A correlation in the Ising ferromagnet on a two-dimensional net with coordination 2 and 6

The infinite net has sites A and B in each cell (x,y). The bonds are A–B, A–B(0,−1), B–B(1,0), B–B(0,1) and their translates, where a bare letter means cell 0. Each site has a spin + or −, and δᵢⱼ is 1 for equal spins and 0 otherwise. The Boltzmann weight has a factor (3/2)^δᵢⱼ for each bond. Up to a shift of the energy's zero, that is H = −ΣJσᵢσⱼ with βJ = 0.203. Bound ⟨δᵢⱼ⟩ on sites B and B(0,1), averaged over the lattice's symmetries, in any periodic Gibbs state.

Bounds are rounded outwards (lower ones down, upper ones up), and the gaps between them come from the printed numbers.

Averaging over lattice symmetries and reversing all spins keeps a state Gibbs. In a Gibbs state any finite set of free sites has Boltzmann probabilities given its boundary (the Dobrushin–Lanford–Ruelle equations), but the boundary's distribution is unknown. So any quantity's average lies between its least and greatest conditional mean, and terms that average to zero by symmetry may be added to it first. The tables give these conditional means, with one boundary state for each distinct row of means, and in each ⟨X⟩ is the wanted average.

Let site 0 = B be free, with the boundary 1 = A, 2 = A(0,1), 3 = B(1,0), 4 = B(−1,0), 5 = B(0,1), 6 = B(0,−1). Take X = (δ₀₅ + δ₀₆)/2, Y = (δ₀₁ + δ₀₂)/2 and V = (δ₁₆ + δ₂₅)/2. By symmetry ⟨Y⟩ = ⟨V⟩.
boundary | odds +:− | X | Y | V | X + (1/6)(Y − V) | X + (7/12)(Y − V)
++++++ | 729:64 | 729/793 | 729/793 | 1 | 0.906 | 2075/2379
+++++− | 81:16 | 1/2 | 81/97 | 1/2 | 0.556 | 0.695
++++−− | 9:4 | 4/13 | 9/13 | 0 | 0.423 | 0.712
+++−++ | 81:16 | 81/97 | 81/97 | 1 | 0.808 | 0.739
+++−+− | 9:4 | 1/2 | 9/13 | 1/2 | 0.532 | 0.612
+++−−− | 1:1 | 1/2 | 1/2 | 0 | 0.583 | 0.792
++−−++ | 9:4 | 9/13 | 9/13 | 1 | 0.641 | 0.513
++−−+− | 1:1 | 1/2 | 1/2 | 1/2 | 0.500 | 0.500
++−−−− | 4:9 | 9/13 | 4/13 | 0 | 0.744 | 0.872
+−++++ | 81:16 | 81/97 | 1/2 | 1/2 | 0.835 | 0.835
+−++−+ | 9:4 | 1/2 | 1/2 | 1 | 5/12 | 0.208
+−+−++ | 9:4 | 9/13 | 1/2 | 1/2 | 0.692 | 0.692
X + (1/6)(Y − V) is least at +−++−+, so ⟨X⟩ ≥ 5/12. X + (7/12)(Y − V) is greatest at ++++++, so ⟨X⟩ ≤ 2075/2379.

Let sites 0 = B(0,−1) and 1 = A be free, with the boundary 2 = A(0,−1), 3 = B(1,−1), 4 = B(−1,−1), 5 = B, 6 = B(0,−2). Take X = δ₀₅, Y = δ₀₆, V = δ₀₁ and W = (δ₀₂ + δ₁₅ + δ₂₆)/3. By symmetry ⟨X⟩ = ⟨Y⟩ and ⟨V⟩ = ⟨W⟩.
boundary | odds ++:+−:−+:−− | X | Y | V | W | X − (4/7)(X − Y) + (2/7)(V − W) | X − (14/11)(X − Y) + (8/41)(V − W)
+++++ | 729:324:64:64 | 0.8916 | 0.8916 | 0.6715 | 0.8544 | 0.839 | 0.8559
++++− | 81:36:16:16 | 117/149 | 32/149 | 97/149 | 214/447 | 0.508 | 0.093
+++−+ | 81:81:16:36 | 26/107 | 81/107 | 117/214 | 493/642 | 0.474 | 0.854
+++−− | 9:9:4:9 | 13/31 | 13/31 | 18/31 | 12/31 | 0.475 | 0.457
++−++ | 81:36:16:16 | 117/149 | 117/149 | 97/149 | 121/149 | 0.739 | 0.754
++−+− | 9:4:4:4 | 13/21 | 8/21 | 13/21 | 26/63 | 0.542 | 0.356
++−−+ | 9:9:4:9 | 13/31 | 18/31 | 18/31 | 67/93 | 0.472 | 0.597
++−−− | 4:4:4:9 | 13/21 | 13/21 | 13/21 | 1/3 | 0.701 | 0.675
+−−++ | 9:4:4:4 | 13/21 | 13/21 | 13/21 | 47/63 | 0.583 | 0.594
+−−+− | 9:4:9:9 | 13/31 | 18/31 | 18/31 | 1/3 | 0.582 | 0.673
+−−−+ | 4:4:4:9 | 13/21 | 8/21 | 13/21 | 2/3 | 23/49 | 0.307
+−−−− | 16:16:36:81 | 117/149 | 117/149 | 97/149 | 43/149 | 0.889 | 5229/6109
X − (4/7)(X − Y) + (2/7)(V − W) is least at +−−−+, so ⟨X⟩ ≥ 23/49. X − (14/11)(X − Y) + (8/41)(V − W) is greatest at +−−−−, so ⟨X⟩ ≤ 5229/6109.

Let sites 0 = A, 1 = B and 2 = A(0,1) be free, with the boundary 3 = B(0,−1), 4 = B(1,0), 5 = B(−1,0), 6 = B(0,1). Take X = (δ₁₃ + δ₁₆)/2.
boundary | X
++++ | 1521/1777
+++− | 1/2
++−+ | 169/233
+−−+ | 169/313
X is least at +++−, so ⟨X⟩ ≥ 1/2. X is greatest at ++++, so ⟨X⟩ ≤ 1521/1777.

Using every such identity gives a linear program for the boundary states' probabilities. Each row below adds one set of free sites, which replaces any that it contains. Gaps are relative to |⟨δᵢⱼ⟩ − 1/2|, the distance from random states, which is 0.130 at the Monte Carlo estimate ⟨δᵢⱼ⟩ ≈ 0.630.
region added | unknowns | ⟨δᵢⱼ⟩ ≥ | ⟨δᵢⱼ⟩ ≤ | gap | time
each single site | 18 | 0.419 | 0.856 | 336% | 0.03 s
B(0,−1), A | 12 | 0.495 | 0.856 | 278% | 0.02 s
B, B(0,1) | 100 | 0.551 | 0.718 | 128% | 0.05 s
B, B(1,0) | 252 | 0.565 | 0.709 | 111% | 0.1 s
A, B, A(0,1) | 245 | 0.565 | 0.709 | 111% | 0.1 s
B(0,−1), A, B | 205 | 0.565 | 0.709 | 111% | 0.09 s
A, B, B(0,1), A(0,2) | 229 | 0.570 | 0.708 | 106% | 0.1 s
A, B, A(0,1), B(0,1), A(0,2) | 166 | 0.570 | 0.708 | 106% | 0.06 s
A, B, A(1,0), B(1,0), A(0,1), A(1,1) | 28 | 0.573 | 0.708 | 104% | 0.05 s
A, B, A(0,1), B(0,1), A(0,2), B(0,2), A(0,3) | 58 | 0.596 | 0.674 | 60% | 0.1 s

In row 10, the range is [0.545, 0.744] from one region and its own symmetries alone, the same with identities between single sites and [0.596, 0.676] with those between pairs. With the weight (3/2)^(δᵢⱼ) changed to w^(δᵢⱼ), row 10 gives [0.533, 0.539] at w = 8/7, [0.554, 0.573] at w = 5/4, [0.646, 0.883] at w = 2 and [0.667, 0.990] at w = 3.